The Neumann gap of a polyomino of 20 squares

· · A · B C D E F
· · G H I · · · ·
· J K L M N · · ·
O P · Q · R · · ·
S · · T · · · · ·

With ∂ψ/∂n = 0 on the boundary of these 20 unit squares, the continuum −∇² has λ₁ = 0. Bound λ₂. How good are the upper bounds from its area and moments?

Bounds are rounded outwards (lower ones down, upper ones up). Widths and ratios come from the printed bounds.

Let m be the mean of ψ on a square. Over adjacent pairs, Σ(m − m′)² ≤ ∫|∇ψ|², and the variance within the squares is at most ∫|∇ψ|²/π². Adding the variances between and within them gives 1/λ₂ ≤ 1/a + 1/π², where a is the gap of the squares' graph Laplacian.

Dropping GK and IM leaves a tree. Join every pair of squares by its path. By Cauchy–Schwarz, 20/a is at most the largest total length of the paths through one link.

link | smaller side | sizes | each side's summed distances to it | total length
HL | ABCDEFGHI | 9, 11 | 24, 24 | 9×11 + 11×24 + 9×24 = 579
HI | BCDEFI | 6, 14 | 15, 38 | 6×14 + 14×15 + 6×38 = 522
BI | BCDEF | 5, 15 | 10, 52 | 5×15 + 15×10 + 5×52 = 485
KL | JKOPS | 5, 15 | 10, 42 | 5×15 + 15×10 + 5×42 = 435
BC | CDEF | 4, 16 | 6, 67 | 4×16 + 16×6 + 4×67 = 428
JK | JOPS | 4, 16 | 6, 57 | 4×16 + 16×6 + 4×57 = 388
CD | DEF | 3, 17 | 3, 83 | 3×17 + 17×3 + 3×83 = 351
JP | OPS | 3, 17 | 3, 73 | 3×17 + 17×3 + 3×73 = 321
LM | MNR | 3, 17 | 3, 51 | 3×17 + 17×3 + 3×51 = 255
DE | EF | 2, 18 | 1, 100 | 2×18 + 18×1 + 2×100 = 254
OP | OS | 2, 18 | 1, 90 | 2×18 + 18×1 + 2×90 = 234
MN | NR | 2, 18 | 1, 68 | 2×18 + 18×1 + 2×68 = 190
GH | AG | 2, 18 | 1, 56 | 2×18 + 18×1 + 2×56 = 166
LQ | QT | 2, 18 | 1, 54 | 2×18 + 18×1 + 2×54 = 162
EF | F | 1, 19 | 0, 118 | 19 + 118 = 137
OS | S | 1, 19 | 0, 108 | 19 + 108 = 127
NR | R | 1, 19 | 0, 86 | 19 + 86 = 105
AG | A | 1, 19 | 0, 74 | 19 + 74 = 93
QT | T | 1, 19 | 0, 72 | 19 + 72 = 91

So a ≥ 20/579 and λ₂ ≥ 0.0344. The full Laplacian has the diagonal (1, 2, 2, 2, 2, 1, 3, 3, 3, 2, 3, 4, 3, 2, 2, 2, 2, 1, 1, 1). With 0.073 taken off it, the pivots are 0.927, 1.93, 1.41, 1.22, 1.11, 0.022, 1.85, 2.39, −1.79, 1.93, 1.77, 2.83, 3.31, 1.63, 1.93, 0.695, 1.53, 0.310, 0.014, 0.0046. Only I's is negative, so a > 0.073 and λ₂ ≥ 0.0724. From above, try a bilinear ψ with these corner values:

  ·   ·  −5  −5   5   8  14  19  23  24
  ·   ·  −5  −4   1   6  14  19  23  24
  ·  −9  −7  −4  −1  −1  −1   ·   ·   ·
−12 −11  −9  −5  −3  −1  −1   ·   ·   ·
−12 −12 −11  −5  −5  −1  −1   ·   ·   ·
−13 −13   ·  −5  −5   ·   ·   ·   ·   ·

Summed from A to T, ∫|∇ψ|² = (4 + 154 + 304 + 150 + 96 + 6 + 34 + 106 + 184 + 48 + 88 + 52 + 16 + 0 + 4 + 28 + 16 + 0 + 6 + 0)/6 = 216, ∫ψ² = (814 + 976 + 4120 + 9876 + 15924 + 19884 + 916 + 196 + 142 + 2940 + 1450 + 406 + 88 + 36 + 4972 + 4174 + 736 + 36 + 5628 + 900)/36 = 4123/2 and ∫ψ = −1/2. Without its mean, ψ gives λ₂ ≤ 0.105. On triangles of diameter h, Crouzeix–Raviart elements with Liu's correction, and conforming linear ones, give these lower and upper bounds:

h | edges | lower | upper | width/upper | time
1 | 139 | 0.083 | 0.105 | 21% | 10 ms
1/2 | 518 | 0.0885 | 0.0970 | 8.8% | 20 ms
1/4 | 1996 | 0.0908 | 0.0942 | 3.6% | 50 ms
1/8 | 7832 | 0.0917 | 0.0931 | 1.5% | 0.4 s (also bounding λ₃ to λ₆)

From the picture's lower left corner, the centroid is (39/10, 57/20), the variances of x and y are 1387/300 and 2293/1200, and their covariance is 171/100. So 2x + y, less its mean, gives λ₂ ≤ 0.184, which is 2.0 times the table's 0.0931. The disc of equal area (Szegő–Weinberger) gives 1.8412²π/20 ≤ 0.533, or 5.7 times.